A Delsarte–Yudin test of a cyclic code of length 31 and dimension 11 over GF(2) as a ground state of 1/r⁴ on S³⁰

N = 2048 classical particles lie on the unit sphere in ℝ³¹, and r is the chord between two. The energy E sums 1/r⁴ over all 2096128 pairs, and E₀ is its minimum. The candidate is the sequences of length 31 over GF(2) that obey the linear recurrence with characteristic polynomial z¹¹ + z¹⁰ + z⁹ + z⁶ + z⁵ + 1, with each symbol replaced by ±1 and the whole vector normalized.

Bounds are rounded outwards (lower ones down, upper ones up). Unlike other decimals, differences from a bound (also as percentages) use its printed value, and shares of the slack are rounded so that they add up.

Words that differ in w places have the inner product 1 − (2/31)w. The code is linear, and listing it gives each word's partners as 186 at w = 11, 310 at w = 12, 527 at w = 15, 527 at w = 16, 310 at w = 19, 186 at w = 20, 1 at w = 31.

With t = x·y = 1 − r²/2, a pair has f(t) = 1/(2 − 2t)². The zonal polynomials of S³⁰ are P₁ = t, P₂ = (31t² − 1)/30, P₃ = (11t³ − t)/10, P₄ = (385t⁴ − 66t² + 1)/320, P₅ = (259t⁵ − 70t³ + 3t)/192, P₆ = (3367t⁶ − 1295t⁴ + 105t² − 1)/2176, … Decimals are calculated from unrounded values, and then rounded.
t | partners n | f | P₂ | P₃ | P₄ | P₅
−1 | 1 | 1/16 | 1 | −1 | 1 | −1
−9/31 | 186 | 961/6400 | 5/93 | 63/29791 | −5275/923521 | 0.0016029
−7/31 | 310 | 961/5776 | 3/155 | 1477/148955 | −0.0042635 | −0.00012250
−1/31 | 527 | 961/4096 | −1/31 | 95/29791 | 2689/923521 | −0.00049184
1/31 | 527 | 961/3600 | −1/31 | −95/29791 | 2689/923521 | 0.00049184
7/31 | 310 | 961/2304 | 3/155 | −1477/148955 | −0.0042635 | 3507/28629151
9/31 | 186 | 961/1936 | 5/93 | −63/29791 | −5275/923521 | −0.0016029
So E/N = ½ Σ n f = 282.7607. The candidate's structure factors S_k = 1 + Σ n P_k are S₁ = 0, S₂ = 0, S₃ = 0, S₄ = 8960/29791, S₅ = 0, S₆ = 2.0902, so it's a 3-design. Any configuration's S_k are sums of squares, and for h = Σ c_k P_k,
2E/N = 2048c₀ − h(1) + Σ n (f − h) + Σ_(k≥1) c_k S_k.
A bound needs h ≤ f and c₁, c₂, … ≥ 0.

In an ideal 5-design, the 2047 partners would have Σt = −1, Σt² = 2017/31, Σt³ = −1, Σt⁴ = 1707/341, Σt⁵ = −1. Gauss quadrature puts them at the roots of 16731t³ + 5115t² − 1211t − 155, that is at −0.4248, −0.0997, 0.2188, with weights 98.18, 1210.87, 737.95. Let h touch f nearby. The divided differences of f at −3/7, −3/7, −1/7, −1/7, 1/5, 1/5 are
order 0: 49/400, 49/400, 49/256, 49/256, 25/64, 25/64
order 1: 343/2000, 3087/12800, 343/1024, 595/1024, 125/128
order 2: 31213/128000, 16807/51200, 735/1024, 4725/4096
order 3: 151263/512000, 12691/20480, 20825/16384
order 4: 26411/51200, 33957/32768
order 5: 271313/327680
Newton's products expand as
t + 3/7 = 3/7 + P₁
(t + 3/7)² = 328/1519 + (6/7) P₁ + (30/31) P₂
(t + 3/7)²(t + 1/7) = 622/10633 + (214/539) P₁ + (30/31) P₂ + (10/11) P₃
(t + 3/7)²(t + 1/7)² = 17328/818741 + (656/3773) P₁ + (912/1519) P₂ + (80/77) P₃ + (64/77) P₄
(t + 3/7)²(t + 1/7)²(t − 1/5) = 512/372155 + (3008/132055) P₁ + (7296/53165) P₂ + (8896/19943) P₃ + (192/245) P₄ + (192/259) P₅
So h = 0.2779938 + 0.6063604 P₁ + 0.9452249 P₂ + 1.173854 P₃ + (27587/25600) P₄ + (116277/189440) P₅. The slack f − h = (2401/327680)(t + 3/7)²(t + 1/7)²(t − 1/5)²(133 − 113t)/(1 − t)² is nonnegative on [−1, 1). Hence E₀/N ≥ (2048c₀ − h(1))/2 ≈ (2048 × 0.2779938 − 30047/6400)/2, and
282.318 ≤ E₀/N ≤ 282.761.

These bounds differ by 0.443, which is 17% of the 2.64 saved over random positions. Of the slack, 17.6% comes from t = −1, 1.5% from t = −9/31, 1.4% from t = −7/31, 5.8% from t = −1/31, 11.1% from t = 1/31, 1.8% from t = 7/31, 24.2% from t = 9/31 and 36.6% from S₄.

Lower degrees give 255 (degree 1, contacts at −0.0005), 266 (degree 2, contacts at −1, 0.031), 280.8 (degree 3, contacts at −0.186, 0.171) and 281.7 (degree 4, contacts at −1, −0.159, 0.191).